A two-electron InP quantum dot in a magnetic field

Two electrons move in a continuous plane with ħω₀ = 10 meV of parabolic confinement and a perpendicular field of 5 T. InP is modelled by one band with m* = 0.08, dielectric constant 12.5 and |g*| = 1.3, taking 1 hartree = 27211.4 meV and μ_B = 0.057884 meV/T as exact. Is the ground state a singlet or a triplet?

Bounds on ε, on energies and on the fields at which levels change order are rounded outwards (lower ones down, upper ones up). Percentages come from the printed bounds.

In meV, ½ħω_c = 0.057884 × 5/0.08 = 3.617750, ħω = √(10² + 3.617750²) = 10.63429, and the effective hartree is 27211.4 × 0.08/12.5² = 13.93224. So the relative motion is p² + r²/4 + λ/r with λ = √(13.93224/10.63429) = 1.144607. If λ/r raises its lowest level of angular momentum m by ε, the energy is 10.63429(2 + m + ε) − 3.617750m, less 1.3 × 0.057884 × 5 = 0.376246 for the triplets of odd m. Only m ≥ 0 can win.

In the free state, Bazley gives ε ≥ min(λ/⟨r⟩, 2), and first order ε ≤ λ⟨r⟩/(2m + 1). The tangent 1/r ≥ 3/2a − r²/2a³ leaves an oscillator.
m | ⟨r⟩ | Bazley | a | tangent | first order
0 | √(π/2) | 0.913 | 1.7 | 1.0099 + 1(√0.5340 − 1), so 0.740 | 1.435
1 | (3/2)√(π/2) | 0.608 | 2.1 | 0.8176 + 2(√0.7528 − 1), so 0.552 | 0.718
2 | (15/8)√(π/2) | 0.487 | 2.5 | 0.6868 + 3(√0.8535 − 1), so 0.458 | 0.538

Now let f be that state times n powers of r. Rayleigh–Ritz gives upper bounds, and the inner projection λ/r ≥ λ|g⟩⟨g|r|g⟩⁻¹⟨g|, on the functions g = (free Hamiltonian − energy)f, gives lower ones.
m | at λ = 0 | simple bounds | n = 8
0 | 21.269 | [30.977, 36.529] | [33.13419, 33.13420]
1 | 27.909 | [34.374, 35.545] | [35.12126, 35.12127]
2 | 35.302 | [40.480, 41.023] | [40.87422, 40.87423]
The tangent at a = 2.9 puts m = 3 above 46.192 even with the Zeeman term, and rises by about 6.5 for each further m. So the ground state is the m = 0 singlet, with the m = 1 triplet 1.98706 to 1.98708 meV higher. Of the listed m, the simple bounds would leave m = 0 and 1 open.

The first five m have these energies at other fields, where a higher m may lie lower.
B (T) | ħω | λ | m = 0 | m = 1 | m = 2 | m = 3 | m = 4
0 | √(100 + 0²) = 10.00 | 1.180 | [31.436, 31.437] | [36.982, 36.983] | [45.399, 45.400] | [54.548, 54.549] | [64.000, 64.001]
1.25 | √(100 + 0.9044²) = 10.04 | 1.178 | [31.546, 31.547] | [36.121, 36.122] | [43.765, 43.766] | [51.954, 51.955] | [60.635, 60.636]
2.5 | √(100 + 1.809²) = 10.16 | 1.171 | [31.872, 31.873] | [35.531, 35.532] | [42.475, 42.476] | [49.782, 49.783] | [57.771, 57.772]
7.5 | √(100 + 5.4266²) = 11.378 | 1.107 | [35.109, 35.110] | [35.614, 35.615] | [40.425, 40.426] | [44.899, 44.900] | [50.828, 50.829]
10 | √(100 + 7.2355²) = 12.343 | 1.062 | [37.653, 37.654] | [36.841, 36.842] | [40.916, 40.917] | [44.317, 44.318] | [49.565, 49.566]
15 | √(100 + 10.85²) = 14.76 | 0.9716 | [43.929, 43.930] | [40.856, 40.857] | [43.914, 43.915] | [45.641, 45.642] | [50.002, 50.003]

These selected pairs of levels provably change order:
m | n | between (T) | width/upper end | time
0 and 1 | 2 | 8.407 and 8.434 | 0.32% | 0.35 s
0 and 1 | 3 | 8.42509 and 8.42606 | 0.012% | 0.33 s
0 and 1 | 4 | 8.42575 and 8.42581 | 0.00071% | 0.28 s
0 and 1 | 6 | 8.42578 and 8.42580 | 0.00024% | 0.28 s
1 and 3 | 8 | 32.47379 and 32.47380 | 3.1×10⁻⁵% | 0.34 s